Order of two Bloch levels at X in an orthorhombic lattice with space group Pnna

A particle in the infinite continuum has H = −∇² + V, with

V = 0.4 C₁ − 0.4 C₂ − 0.4 C₃
C₁ = sin x sin z
C₂ = cos x sin y sin z
C₃ = cos 2x cos y cos z

The coordinates are the phases bᵢ·r of the cell's reciprocal basis, so ∇² = ∂x² + 0.75∂y² + 1.25∂z², with energies in units of ħ²b₁²/2m. Reciprocal vectors G = (h, j, l) have integer entries, and |G|² = h² + 0.75j² + 1.25l².

At Bloch vector k = (1/2, 0, 0), sector A is even under (x, y, z) → (−x, y + π, z + π), and odd under (−x, −y, −z). Sector B is odd under (−x + π, −y, z) and (−x + π, y + π, −z + π). Bound their lowest levels, E_A and E_B, and Δ = E_B − E_A.

Bounds and percentage ranges are rounded outwards (lower limits down, upper ones up), and each term in a sum's upper bound is rounded up. Percentages and bounds on Δ come from the printed numbers.

Term by term V ≥ −(0.4×1 + 0.4×1 + 0.4×1) = −1.2, and subdividing the cell proves V ≥ v = −0.566.

Sector A has symmetrized waves of kinetic energy 1, 1.5, 2.25, …, of which 13 are needed.

function | kinetic energy t | mean square
f₁ = sin(x/2) cos y | 1 | 1/4
f₂ = cos(x/2) sin(y + z) | 2.25 | 1/4
f₃ = cos(x/2) sin(y − z) | 2.25 | 1/4
f₄ = sin(3x/2) cos z | 3.5 | 1/4
f₅ = cos(3x/2) sin(y + z) | 4.25 | 1/4
f₆ = cos(3x/2) sin(y − z) | 4.25 | 1/4
f₇ = sin(x/2) cos(2y + z) | 4.5 | 1/4
f₈ = sin(x/2) cos(2y − z) | 4.5 | 1/4
f₉ = sin(3x/2) cos(2y + z) | 6.5 | 1/4
f₁₀ = sin(3x/2) cos(2y − z) | 6.5 | 1/4
f₁₁ = sin(5x/2) cos z | 7.5 | 1/4
f₁₂ = sin(5x/2) cos(2y + z) | 10.5 | 1/4
f₁₃ = sin(5x/2) cos(2y − z) | 10.5 | 1/4

C₁f₁ = (1/4) f₂ − (1/4) f₃ − (1/4) f₅ + (1/4) f₆
C₂f₁ = (1/8) f₇ − (1/8) f₈ − (1/8) f₉ + (1/8) f₁₀
C₃f₁ = −(1/4) f₄ − (1/8) f₉ − (1/8) f₁₀ + (1/4) f₁₁ + (1/8) f₁₂ + (1/8) f₁₃
Vf₁ = 0.1 f₂ − 0.1 f₃ + 0.1 f₄ − 0.1 f₅ + 0.1 f₆ − 0.05 f₇ + 0.05 f₈ + 0.1 f₉ − 0.1 f₁₁ − 0.05 f₁₂ − 0.05 f₁₃

So f₁ has energy θ = 1, and squared couplings (after normalization) w₂ = 0.1² = 0.01, w₃ = 0.1² = 0.01, w₄ = 0.1² = 0.01, w₅ = 0.1² = 0.01, w₆ = 0.1² = 0.01, w₇ = 0.05² = 0.0025, w₈ = 0.05² = 0.0025, w₉ = 0.1² = 0.01, w₁₁ = 0.1² = 0.01, w₁₂ = 0.05² = 0.0025 and w₁₃ = 0.05² = 0.0025. W = V − v is nonnegative with mean 0.566 in f₁, so Cauchy–Schwarz gives W ≥ |Wf₁⟩⟨Wf₁|/⟨f₁, Wf₁⟩ (Aronszajn). This rank-one term lifts the lowest level of −∇² + v from 0.434 to at least E, for any E between that and the next level, 0.934, at which Σ w/(t + v − E) ≤ 0.566²/(E − 0.434) − 0.566. At E = 0.933 the left side is 0.02/0.751 + 0.01/2.001 + 0.02/2.751 + 0.005/3.001 + 0.01/5.001 + 0.01/6.001 + 0.005/9.001 ≤ 0.0267 + 0.0050 + 0.0073 + 0.0017 + 0.0020 + 0.0017 + 0.0006 = 0.0450 and the right is at least 0.0759, so E_A ≥ 0.933. V averages 0 in f₂, so f₁ + u f₂ has energy (1 + 0.2 u + 2.25 u²)/(1 + u²), and u = −0.079 gives E_A ≤ 0.993.

Sector B starts at t = 0.25, 1, 1.5, …, of which nine are needed.

function | t | mean square
g₁ = cos(x/2) − sin(x/2) | 0.25 | 1
g₂ = cos(x/2) sin z − sin(x/2) sin z | 1.5 | 1/2
g₃ = cos(x/2) cos(y + z) − sin(x/2) cos(y − z) | 2.25 | 1/2
g₄ = sin(x/2) cos(y + z) − cos(x/2) cos(y − z) | 2.25 | 1/2
g₅ = cos(3x/2) sin z + sin(3x/2) sin z | 3.5 | 1/2
g₆ = cos(3x/2) cos(y + z) + sin(3x/2) cos(y − z) | 4.25 | 1/2
g₇ = sin(3x/2) cos(y + z) + cos(3x/2) cos(y − z) | 4.25 | 1/2
g₈ = cos(5x/2) cos(y + z) − sin(5x/2) cos(y − z) | 8.25 | 1/2
g₉ = sin(5x/2) cos(y + z) − cos(5x/2) cos(y − z) | 8.25 | 1/2

C₁g₁ = −(1/2) g₂ + (1/2) g₅
C₂g₁ = −(1/4) g₃ − (1/4) g₄ − (1/4) g₆ + (1/4) g₇
C₃g₁ = (1/4) g₆ + (1/4) g₇ + (1/4) g₈ − (1/4) g₉
Vg₁ = −0.2 g₂ + 0.1 g₃ + 0.1 g₄ + 0.2 g₅ − 0.2 g₇ − 0.1 g₈ + 0.1 g₉

Here θ = 0.25, and w₂ = 0.2²/2 = 0.02, w₃ = 0.1²/2 = 0.005, w₄ = 0.1²/2 = 0.005, w₅ = 0.2²/2 = 0.02, w₇ = 0.2²/2 = 0.02, w₈ = 0.1²/2 = 0.005 and w₉ = 0.1²/2 = 0.005. Now W has mean 0.566, and E = 0.204 lies between −0.316 and 0.434. The sum is 0.02/0.73 + 0.01/1.48 + 0.02/2.73 + 0.02/3.48 + 0.01/7.48 ≤ 0.0274 + 0.0068 + 0.0074 + 0.0058 + 0.0014 = 0.0488, against 0.566²/0.52 − 0.566 ≥ 0.05, so E_B ≥ 0.204. V averages 0 in g₂, so g₁ + u g₂ has energy (0.25 − 0.2 u + 0.75 u²)/(1 + 0.5 u²), and u = 0.16 gives E_B ≤ 0.235.

So far −0.789 ≤ Δ ≤ −0.698, which already puts B lower. Now let P project on a sector's n functions of least kinetic energy, listed above or not. Ritz's upper bound ignores the rest. Schur's lower bound keeps the couplings to them, but lowers V to −0.566 among them. Aronszajn's lowers W = V + 0.566 ≥ 0 to WP(PWP)⁻¹PW, and also bounds the second level, which Temple's inequality needs.

sector | n | Ritz (upper) | Schur | Aronszajn | Temple | (upper − best lower)/splitting | time
A | 1 | 1.000 | 0.933 | 0.933 | no bound | 8.9% | 3 ms
A | 4 | 0.985 | 0.965 | 0.966 | 0.862 | 2.5% | 3 ms
A | 9 | 0.9742 | 0.9681 | 0.9682 | 0.9146 | 0.80% | 3 ms
A | 20 | 0.9709 | 0.9686 | 0.9686 | 0.9411 | 0.31% | 4 ms
A | 46 | 0.968820 | 0.968808 | 0.968808 | 0.968545 | 0.0016% | 12 ms
B | 1 | 0.250 | 0.201 | 0.205 | −0.185 | 6.0% | 4 ms
B | 3 | 0.235 | 0.212 | 0.213 | 0.149 | 2.9% | 4 ms
B | 7 | 0.230 | 0.214 | 0.215 | 0.159 | 2.0% | 5 ms
B | 17 | 0.2182 | 0.2167 | 0.2167 | 0.2040 | 0.20% | 6 ms
B | 38 | 0.216876 | 0.216858 | 0.216859 | 0.216605 | 0.0023% | 8 ms
B | 84 | 0.21686008 | 0.21685964 | 0.21685965 | 0.21684827 | 5.7×10⁻⁵% | 21 ms

Hence −0.75196035 ≤ Δ ≤ −0.75194792, and B is lower. Among all the levels at this k (uncertified), E_A is shared by bands 5 and 6 and E_B is shared by bands 1 and 2.

First-order perturbation theory gives Δ = −0.75. Second order gives 1 − 0.02/1.25 − 0.01/2.5 − 0.02/3.25 − 0.005/3.5 − 0.01/5.5 − 0.01/6.5 − 0.005/9.5 ≈ 0.968535 for A, which is provably too low, by 0.036% to 0.038% of |Δ|. For B it gives 0.25 − 0.02/1.25 − 0.01/2 − 0.02/3.25 − 0.02/4 − 0.01/8 ≈ 0.216596, which is provably too low, by about 0.035% of |Δ|.

Against E_A ≈ 0.968809 (from a more precise calculation), at n = 9 the Ritz value, 0.974127, is 0.005318 too high and the Schur bound, 0.968178, is 0.000631 too low. The omitted part of the state has mean kinetic energy 6.2 and mean potential −0.03 (uncertified), where the bound assumes −0.566. Giving every omitted function the least of their kinetic energies, 4.5, makes the Schur bound 0.963930, which multiplies its error by 7.7. Using the floor −1.2 instead makes the Schur bound 0.967189, which multiplies its error by 2.6.